Three spinless fermions on a ring with a well

Three spinless fermions (ħ = m = 1) move in the continuum on a ring of circumference 8, with −4 ≤ x ≤ 4, in the potential v(x) = −2χ[−0.5, 0.5], where χ is 1 on its interval and 0 elsewhere. They have the softened dipolar repulsion w(r) = 0.5/(r² + 1)^(3/2) along the chord r = (8/π)|sin(πΔx/8)|. E is the lowest level without flux. What does a flux Φ of half a quantum do?

Bounds, including those on w and one-particle levels, are rounded outwards (lower ones down, upper ones up). Tabulated gaps come from the printed numbers.

The lowest one-particle levels are:
Φ | orbital | free wavenumber | energy to first order in v | certified at least
0 | 1 | 0 | 0 − 0.250 | −0.908
0 | 2, 3 | ±(1/4)π | 0.308 − 0.250 ± 0.225 | 0.119, 0.272
0 | 4, 5 | ±(1/2)π | 1.234 − 0.250 ± 0.159 | 0.987, 1.113
½ | 1, 2 | ±(1/8)π | 0.077 − 0.250 ± 0.244 | −0.908, 0.067
½ | 3, 4 | ±(3/8)π | 0.694 − 0.250 ± 0.196 | 0.459, 0.618
Dropping w gives E ≥ −0.908 + 0.119 + 0.272 = −0.517, and w ≥ w(8/π) ≥ 0.024 for each of three pairs raises that to −0.445.

A preliminary trial state gives E ≤ −0.33. Bazley's inequality w ≥ P[P(w + c)⁻¹P]⁻¹P − c holds for any projection P and shift c > 0. If P keeps the orbital products with energy under the cutoff −0.33 + 3c, all others stay at or above −0.33, and a finite matrix gives the bound. Projected singly, the pairs in the orbitals (1,2,3), even or odd under exchange, would trade means for harmonic means:
pair | number | ⟨w⟩ | 1/⟨1/(w + 0.2)⟩ − 0.2
(1,2) odd | 1 | 0.047 − 0.006 ≈ 0.041 | 0.038
(1,3) odd | 1 | 0.112 − 0.025 ≈ 0.087 | 0.072
(2,3) odd | 1 | 0.118 − 0.060 ≈ 0.058 | 0.050
First order is about −0.517 + 0.041 + 0.087 + 0.058 ≈ −0.331. The cutoff 0.27 keeps two states and gives −0.355. The best trial state's main configurations in the first eight orbitals have these uncertified weights.
orbitals | energy | in that matrix's lowest state | in the best trial state
(1,2,3) | −0.908 + 0.119 + 0.272 = −0.517 | 1.0000 | 0.9973
(1,2,5) | −0.908 + 0.119 + 1.113 = 0.324 | left out | 0.0019
(1,4,5) | −0.908 + 0.987 + 1.113 = 1.192 | left out | 0.0005
all others | – | under 0.0005 | 0.0003

Rayleigh–Ritz gives upper bounds, and gaps are relative to w's effect, 0.184.
c | cutoff | states | lower | upper | gap | time
0.2 | 0.27 | 2 | −0.355 | −0.329 | 14% | 70 ms
0.7 | 1.77 | 9 | −0.3365 | −0.3318 | 2.6% | 70 ms
1.5 | 4.17 | 32 | −0.3338 | −0.3325 | 0.71% | 80 ms
3 | 8.67 | 89 | −0.33303 | −0.33277 | 0.14% | 90 ms
7 | 20.67 | 328 | −0.33295 | −0.33280 | 0.082% | 0.21 s
15 | 44.67 | 1092 | −0.33294 | −0.33280 | 0.076% | 1.2 s
So −0.33294 ≤ E ≤ −0.33280. Even without w, the enclosures of the orbital energies would leave a gap of 0.00013. The trial state has ⟨Σw⟩ ≈ 0.179 and largest natural occupations 1.000, 0.999, 0.999, 0.001.

The same method encloses the other state.
state | bound without w | main orbitals and weight | lower | upper | minus E
lowest level at Φ = ½ | −0.382 | (1,2,3), over 99% | −0.21048 | −0.21035 | [0.12232, 0.12259]
The flux raises the ground state by between 0.12232 and 0.12259.

Other repulsions give:
w | ground state at Φ = 0 | at Φ = ½ | shift
0.05/(r² + 1)^(3/2) | [−0.49723, −0.49709] | [−0.36367, −0.36354] | [0.13342, 0.13369]
0.125/(r² + 1)^(3/2) | [−0.46944, −0.46930] | [−0.33785, −0.33772] | [0.13145, 0.13172]
0.25/(r² + 1)^(3/2) | [−0.42350, −0.42336] | [−0.29508, −0.29495] | [0.12828, 0.12855]
0.75/(r² + 1)^(3/2) | [−0.24400, −0.24387] | [−0.12702, −0.12689] | [0.11685, 0.11711]